Testing a trial state with one node for a hindered plane rotor

A plane rotor has H = −d²/dθ² + V with V = −2 cos θ + (1/2) cos 3θ, on 2π-periodic functions and in units of its rotational constant. E₀ < E₁ < … are its levels among states odd in θ. Writing ψ = f(θ) sin θ turns H into −∇² + V on f, where ∇²f = f″ + 2f′ cot θ, with weight sin²θ, and V gains the constant 1. With c = cos θ ∈ [−1, 1] and the constant 1 included, V = 2c³ − 7c/2 + 1. The state f = c − 2/3 has as many nodes as the eigenfunction of E₁, and mean energy C. Prove or refute the claim E₁ ≤ C.

Bounds are rounded outwards (lower ones down, upper ones up). Gaps and percentages come from the rounded numbers as printed.

The variational principle covers the trial state only if it is orthogonal to the exact lowest state. Here f′ = −sin θ. Averaging over the normalized measure, ⟨cⁿ⁺²⟩/⟨cⁿ⟩ = (n + 1)/(n + 4) and odd moments vanish, so ⟨c²⟩ = 1/4 and ⟨c⁴⟩ = 1/8. Then
  norm = ⟨c² − 4c/3 + 4/9⟩ = 1/4 + 4/9 = 25/36
  kinetic = ⟨−c² + 1⟩ = −1/4 + 1 = 3/4
  potential = ⟨2c⁵ − 8c⁴/3 − 47c³/18 + 17c²/3 − 26c/9 + 4/9⟩ = −1/3 + 17/12 + 4/9 = 55/36
so C = (3/4 + 55/36)/(25/36) = 82/25 = 3.28.

Let ξ = P exp(−∫W dθ) have one node in 0 < θ < π. States that vanish at ξ's node form a subspace of codimension one, on which Barta's argument works on each side, so E₁ ≥ inf U with U = Hξ/ξ = V + div W − W² + (2WP′ − ∇²P)/P and div W = W′ + 2W cot θ. W is chosen to cancel the pole, and primes mean d/dθ. Take P = c − 1/4 and W = (2/5) sin θ. Then
  2WP′ − ∇²P = 4c²/5 + 3c − 4/5 = (4c/5 + 16/5)(c − 1/4)
  V + div W − W² = 2c³ + 4c²/25 − 23c/10 + 21/25
  U = 2c³ + 4c²/25 − 3c/2 + 101/25
  U − 177/50 = 2c³ + 4c²/25 − 3c/2 + 1/2 = 2(c − 1/2)²(c + 1) + 4c²/25 ≥ 0
so E₁ ≥ 177/50 = 3.54. That exceeds C, so the claim is false.

A second Ritz value is always an upper bound. Take φ = 1 and the orthogonal χ = c. Matrix elements are taken as (g, Hh) = ∫(g′h′ + Vgh). Averaging over the normalized measure, ⟨cⁿ⁺²⟩/⟨cⁿ⟩ = (n + 1)/(n + 4) and odd moments vanish, so ⟨c²⟩ = 1/4 and ⟨c⁴⟩ = 1/8. Then
  (φ, Hφ) = ⟨2c³ − 7c/2 + 1⟩ = 1
  (φ, Hχ) = ⟨2c⁴ − 7c²/2 + c⟩ = 1/4 − 7/8 = −5/8
  (χ, Hχ) = ⟨2c⁵ − 7c³/2 + 1⟩ = 1
  ‖χ‖² = ⟨c²⟩ = 1/4
The Ritz values solve (E − 1)(E − 4) = 25/16, so E₀ ≤ 5/2 − √((3/2)² + 25/16) = 5/2 − √61/4 < 0.55 and E₁ ≤ 5/2 + √((3/2)² + 25/16) = 5/2 + √61/4 < 4.46.

So 3.54 ≤ E₁ ≤ 4.46, a gap of 25% of the spacing E₁ − E₀ (3.73). Numerically (uncertified) E₁ ≈ 4.258. On the same scale the lower bound misses it by 19%, and the upper by 5.4%.